Weighted clusters for the spin-1/2 XXZ model on the doubled diamond lattice, J = (1, 1), Δ = 2

Spins 1/2 sit on the infinite doubled diamond lattice (two copies, or layers, joined site by site). Its 3D cell has four sites (A1 to A4), and A4(1,0,0) is A4 shifted by (1,0,0) cells. Each cell's ten bonds form two symmetry classes:
class 1, J₁ = 1: A1–A4, A1–A4(1,0,0), A1–A4(0,1,0), A1–A4(0,0,−1), A2–A3, A2–A3(1,0,0), A2–A3(0,1,0), A2–A3(0,0,−1) (in a layer, making separate nets)
class 2, J₂ = 1: A1–A2, A3–A4 (rungs, making dimers)
H = Σ J (SˣᵢSˣⱼ + SʸᵢSʸⱼ + Δ SᶻᵢSᶻⱼ) counts each bond once, with Δ = 2 and ħ = 1. Bound the ground-state energy per site, e.

Bounds are rounded outwards (lower ones down, upper ones up), and a tiny safety margin can shift even round values. Gaps and percentages come from the printed numbers.

Let t₁, t₂ be the means of ⟨SˣSˣ + SʸSʸ⟩ over each class and z₁, z₂ those of ⟨SᶻSᶻ⟩ over each class. Then e = 2t₁ + 0.5 t₂ + 4z₁ + z₂. One bond splits by its total Sᶻ, with levels −1, 0, 0.5. Term by term, e ≥ −(5/2) × 1 = −2.5000.

Any state bounds e from above. These repeat a unit along the given cell vectors, perhaps with commuting or disjoint gates on top, so that interval arithmetic can evaluate them on the infinite lattice.
optimized unit | repeated by | e ≤
four unentangled spins | (1,0,0) (0,1,0) (0,0,1) | −1.25 + 10⁻⁶
four spins with 10 commuting gates exp(−iθSᶻSᶻ), one a bond, in local axes | (1,0,0) (0,1,0) (0,0,1) | −1.3252
one 16-site cluster | (1,0,0) (1,−1,1) (0,2,2) | −1.2967
one 16-site cluster joined by four 4-site gates | (1,1,1) (1,0,2) (1,−1,−1) | −1.3196

For Anderson's cluster bound, spread one cell's total couplings, 8 for t₁, 2 for t₂, 16 for z₁ and 4 for z₂, over the matching terms in a cluster, to make an operator W. Averaged over its symmetry copies, ⟨W⟩ = 4e in the ground state, so e ≥ λ/4 for its lowest eigenvalue λ. The weights can be tuned, and other terms added with weights that cancel over equivalent places, since neither changes that average. These are six of 31 clusters tried with tuned weights, each the best trade-off of bound and simplicity in its size range, except V, picked as a weaker contrast:
I, A1 with four of its five neighbours: A1, A2, A4(1,0,0), A4(0,1,0), A4(0,0,−1)
II, A1 with its five neighbours and one further site: A1, A4, A2, A3, A4(1,0,0), A4(0,1,0), A4(0,0,−1)
III, A1 with its five neighbours and three further sites: A1, A4, A2, A4(1,0,0), A4(0,1,0), A4(0,0,−1), A3(1,0,0), A3(0,1,0), A3(0,0,−1)
IV, a class-2 bond with its eight neighbours: A1, A2, A3, A4, A3(1,0,0), A3(0,1,0), A3(0,0,−1), A4(1,0,0), A4(0,1,0), A4(0,0,−1)
V, a class-1 hexagon with six of its 18 neighbours: A1, A4, A1(−1,0,0), A4(−1,1,0), A1(−1,1,0), A4(0,1,0), A2, A3, A2(−1,0,0), A3(0,1,0), A2(−1,1,0), A3(−1,1,0)
VI, A1 with its five neighbours and seven further sites: A1, A4, A2, A3, A4(1,0,0), A4(0,1,0), A4(0,0,−1), A3(1,0,0), A3(0,1,0), A3(0,0,−1), A1(−1,0,0), A1(0,−1,0), A1(0,0,1)

The table has certified lower bounds on e, with the number of free weights in brackets. The gap is from a row's best bound to the best trial state's energy, relative to that energy's magnitude, 1.3252.
cluster | sites | bonds by class | equal weights | tuned weights | added pair terms | added four-site terms | gap | seconds
I | 5 | 3+1 | −1.4431 | none free | none free | none free | 8.9% | <0.1
II | 7 | 5+2 | −1.4508 | −1.3827 (6) | −1.3462 (12) | −1.3439 (42) | 1.4% | 0.3
III | 9 | 7+4 | −1.4175 | −1.3541 (6) | −1.3414 (16) | not run | 1.2% | 0.4
IV | 10 | 8+5 | −1.4008 | −1.3408 (2) | none free | −1.3397 (3) | 1.1% | 1
V | 12 | 12+6 | −1.4358 | none free | none free | none free | 8.3% | 0.3
VI | 13 | 11+5 | −1.3942 | −1.3358 (12) | −1.3321 (36) | not run | 0.52% | 18
On VI, tuned weights close 85% of the gap from −1.3942 and added pair terms 5.4%. The 10 sites of IV beat the 12 of V by 0.0961.

Number the sites of IV from 1 to 10. Each row's terms share its weight evenly.
for | terms | equal weight | mean in a ground state of that W | tuned weight
t₁ | 1–4, 1–8, 1–9, 1–10, 2–3, 2–5, 2–6, 2–7 | 8 | −0.124 | 8
t₂ | 1–2 | 0.4 | −0.035 | 1.1
t₂ | 3–4, 5–8, 6–9, 7–10 | 1.6 | −0.127 | 0.9
z₁ | 1–4, 1–8, 1–9, 1–10, 2–3, 2–5, 2–6, 2–7 | 16 | −0.218 | 16
z₂ | 1–2 | 0.8 | −0.190 | 9.6
z₂ | 3–4, 5–8, 6–9, 7–10 | 3.2 | −0.234 | −5.6
Equal weights let t₂ be −0.127 on 3–4 but −0.035 on the equivalent 1–2. Tuning gives these two terms the weights 0.23 and 1.1, and both means become −0.083 in a mixture of the tuned W's lowest states. For total Sᶻ = 0, 1, 2, 3, 4, W's lowest levels are −5.3631, −5.2761, −5.2556, −5.3209, −4.4605, and no other sector goes below the least of them. With these rounded weights, interval Cholesky factorization proves W ≥ −5.3631, so e ≥ −1.3408.

The best lower bound is the table's entry for VI with added pair terms, whose certificate isn't printed. So −1.3321 ≤ e ≤ −1.3252, which is 0.0752 to 0.0821 below the unentangled state's −1.25. Quantum Monte Carlo on 864 sites at temperature 1/40 gives an uncertified −1.3276 ± 0.0002, 65% of the way from the lower bound to the upper.
uncertified mean | optimum of cluster VI | best trial state | difference × coefficient in e
t₁ | −0.0703 | −0.0580 | 0.0246
t₂ | −0.0660 | −0.0580 | 0.0040
z₁ | −0.2318 | −0.2360 | −0.0168
z₂ | −0.2311 | −0.2360 | −0.0049
The last column adds up to 0.0069, which is cluster VI's gap.

Retuning cluster IV, without added terms, at other values of Δ gives these bounds, beside its uncertified means:
Δ | e ≥ | t₁ | t₂ | z₁ | z₂
0.5 | −0.7730 | −0.29 | −0.26 | −0.05 | −0.05
1 | −0.8751 | −0.23 | −0.23 | −0.12 | −0.12
1.5 | −1.0739 | −0.14 | −0.14 | −0.20 | −0.20
2.5 | −1.6312 | −0.06 | −0.06 | −0.24 | −0.24
3 | −1.9306 | −0.05 | −0.05 | −0.24 | −0.24
4 | −2.5406 | −0.03 | −0.03 | −0.25 | −0.25
Used as a trial state at another Δ, the original ground state has energy e + (2z₁ + 0.5 z₂)(Δ − 2), which can't be below that row's bound. Since e ≤ −1.3252, Δ = 3 gives 2z₁ + 0.5 z₂ ≥ (−1.9306 + 1.3252)/1 ≥ −0.606 and Δ = 1.5 gives 2z₁ + 0.5 z₂ ≤ (−1.0739 + 1.3252)/(−0.5) ≤ −0.502.